Counting the levels of NeN¹⁶⁺ under −2.88 at R = 5

An electron in ℝ³ has H = −½Δ − 10/r_A − 7/r_B in atomic units, with A and B fixed 5 apart. How many states, not counting spin, lie below E = −2.88?

Intervals for energies are rounded outwards (lower ends down, upper ends up). The percentage comes from the printed numbers.

The united atom, of charge 17, has n < 85/12 there, or 1 + 4 + … + 49 = 140 states. The classical phase space holds 84.1. None of this is a proof.

With ξ = (r_A+r_B)/5, η = (r_B−r_A)/5 and axial angular momentum ±m, 2r_Ar_B(H + 2.88) splits into
X = −∂(ξ²−1)∂ + m²/(ξ²−1) + 36(ξ²−1) − 85ξ and Y = −∂(1−η²)∂ + m²/(1−η²) + 36(1−η²) − 15η.
Its positive prefactor keeps the number of negative directions, so each pair of eigenvalues with αᵢ + βⱼ < 0 is one level under −2.88, whose united-atom name has l = j+m and n = i+l+1. On Laguerre and Legendre series X and Y are diagonal plus squares. Dropping all squares gives αᵢ ≥ 12(2i+m+1) − m²/4 − 18445/144 and βⱼ ≥ l(l+1) − 15. Keeping the squares among the first N and L coefficients raises these floors, and setting the other coefficients to zero gives ceilings. That brackets the number of levels at each m:
N | L | m=0 | m=1 | m=2 | m=3 | m=4 | m≥5 | states | time
0 | 0 | 0–47 | 0–36 | 0–27 | 0–19 | 0–11 | 0–10 | 0–253 | 1 ms
2 | 3 | 6–43 | 6–31 | 5–24 | 4–14 | 1–8 | 0–2 | 38–201 | 20 ms
3 | 5 | 14–39 | 12–28 | 8–15 | 4–8 | 2 | 0 | 66–145 | 20 ms
4 | 7 | 20–31 | 14–20 | 9–11 | 5 | 2 | 0 | 80–107 | 20 ms
5 | 9 | 22–26 | 16 | 9 | 5 | 2 | 0 | 86–90 | 40 ms
6 | 12 | 24 | 16 | 9 | 5 | 2 | 0 | 88 | 50 ms

Here are the eigenvalues, each certified to a unit in its last place, and the last β with which each α has a negative sum. All of them grow with m, so the first empty m ends the list.
m = 0: α = −81.9, −68.0, −48.4, −24.7, 2.4, 32.4, …; β = −2.8, 19.6, 24.4, 35.7, 40.5, 50.1, 61.4, 75.1, 90.9, …. −81.9 pairs up to 75.1 (1sσ to 8kσ); −68.0 pairs up to 61.4 (2sσ to 8iσ); −48.4 pairs up to 40.5 (3sσ to 7gσ); −24.7 pairs up to 24.4 (4sσ to 6dσ); 2.4 pairs up to −2.8 (5sσ).
m = 1: α = −77.0, −59.5, −37.6, −12.1, 16.6, …; β = 9.5, 29.4, 33.4, 42.2, 50.3, 61.8, 75.3, 91.1, …. −77.0 pairs up to 75.3 (2pπ to 8kπ); −59.5 pairs up to 50.3 (3pπ to 7hπ); −37.6 pairs up to 33.4 (4pπ to 6fπ); −12.1 pairs up to 9.5 (5pπ).
m = 2: α = −71.2, −50.9, −26.9, 0.4, …; β = 21.8, 38.6, 42.7, 51.8, 62.7, 76.1, …. −71.2 pairs up to 62.7 (3dδ to 7iδ); −50.9 pairs up to 42.7 (4dδ to 6gδ); −26.9 pairs up to 21.8 (5dδ).
m = 3: α = −64.9, −42.2, −16.2, …; β = 34.2, 47.5, 53.8, 64.4, 77.4, …. −64.9 pairs up to 64.4 (4fφ to 7iφ); −42.2 pairs up to 34.2 (5fφ).
m = 4: α = −58.1, −33.3, …; β = 46.7, 57.8, 66.8, …. −58.1 pairs up to 57.8 (5gγ, 6hγ).
m = 5: α = −51.1, …; β = 59.5, …. No sum is negative.
That makes exactly 24 + 2×(16 + 9 + 5 + 2) = 88 states.

The last level in is 6hγ, in [−2.891, −2.890], and the first out is 7hδ, in [−2.845, −2.844]. Phase space was 4.4% too low.

At R = 10, X's last terms become 144(ξ²−1) − 170ξ, and Y's 144(1−η²) − 30η.
m = 0: α = −153.1, −115.7, −73.2, −26.4, 24.3, …; β = −5.8, 40.7, 51.6, 82.6, 92.2, 118.7, 126.5, 144.9, 154.2, …. −153.1 pairs up to 144.9 (1sσ to 8kσ); −115.7 pairs up to 92.2 (2sσ to 6gσ); −73.2 pairs up to 51.6 (3sσ to 5dσ); −26.4 pairs up to −5.8 (4sσ).
m = 1: α = −135.7, −95.6, −50.8, −2.0, …; β = 18.5, 62.8, 73.1, 102.0, 110.9, 134.2, 141.1, …. −135.7 pairs up to 134.2 (2pπ to 7iπ); −95.6 pairs up to 73.1 (3pπ to 5fπ); −50.8 pairs up to 18.5 (4pπ).
m = 2: α = −118.0, −75.4, −28.4, …; β = 42.8, 84.8, 94.5, 121.1, …. −118.0 pairs up to 94.5 (3dδ to 5gδ); −75.4 pairs up to 42.8 (4dδ).
m = 3: α = −100.0, −55.0, …; β = 67.1, 106.6, …. −100.0 pairs up to 67.1 (4fφ).
m = 4: α = −81.8, …; β = 91.4, …. No sum is negative.
That makes exactly 17 + 2×(10 + 4 + 1) = 47 states. From R = 5, the list loses 24 levels.